The saturation field of the spin-1 Heisenberg J₂–J₃ chain

Each site n ∈ ℤ has a spin Sₙ of length 1 (ħ = 1), and

H = H₀ − h Sᶻ_total, with H₀ = Σₙ [Sₙ·Sₙ₊₂ − 0.5 Sₙ·Sₙ₊₃].

Bracket h_sat, the least h at which the polarized state is a ground state.

Bounds are rounded outwards (lower ones down, upper ones up), sometimes with a tiny safety margin, but values after ≈ are rounded to the nearest.

The polarized state has ⟨H₀⟩ = 1 − 0.5 × 1 = 0.5 per site. A magnon (one spin lowered by a step) of momentum k costs h + T(k), with T(k) = −1 + 2 cos 2k − cos 3k.

With u = cos k, h + T = h − 4u³ + 4u² + 3u − 3. This is h at k = 0 and h + 2 at k = π. Over all k, the largest root in h occurs at k ≈ 0.586π. Below it a magnon lowers the energy, so h_sat ≥ h₁ = (46 + 13√13)/27 ≈ 3.4397099.

For each spin let ν = s − Sᶻ and β = S⁺/√(2s). Then, summing the quadratic form over sites, H = const + β†(h + T)β + V, with

V = Σₙ [νₙνₙ₊₂ − 0.5 νₙνₙ₊₃ + (h − 1) νₙ(νₙ − 1)/2].

Magnons attract through νₙνₙ₊₃, so h₁ might not suffice.

From above, H is the sum of the translates of

K = (1/2) (S₁·S₃ + S₂·S₄) − (1/2) S₁·S₄ − h[(1/4) (Sᶻ₁ + Sᶻ₂ + Sᶻ₃ + Sᶻ₄)],

whose polarized state lies below all its states with 1, 2, 3 and 4 magnons beyond h ≈ 4.00000, 3.687, 3.194 and 2.729 respectively (no larger number needs more than the highest of these), so h_sat ≤ 4.00001. Adding to K the best terms that cancel between translates gives 3.43971.

So 3.43970 ≤ h_sat ≤ 3.43971, which is within 0.00001 of h₁. The upper bound comes from K with the best terms added, by a separate certificate that is not printed.

With coupling g on Sₙ·Sₙ₊₃, the cluster S₁…S₅ confirms each h₁ as h_sat to 0.00001:

g | h₁ | reached at
−0.25 | 98/27 ≈ 3.6296 | cos k = −1/6
−0.75 | 3.3340 | k ≈ 0.605π
−1 | (25 + 20√10)/27 ≈ 3.2684 | k ≈ 0.617π
−1.5 | (−8 + 85√85)/243 ≈ 3.1920 | k ≈ 0.631π
−2 | (−55 + 37√37)/54 ≈ 3.1493 | k ≈ 0.639π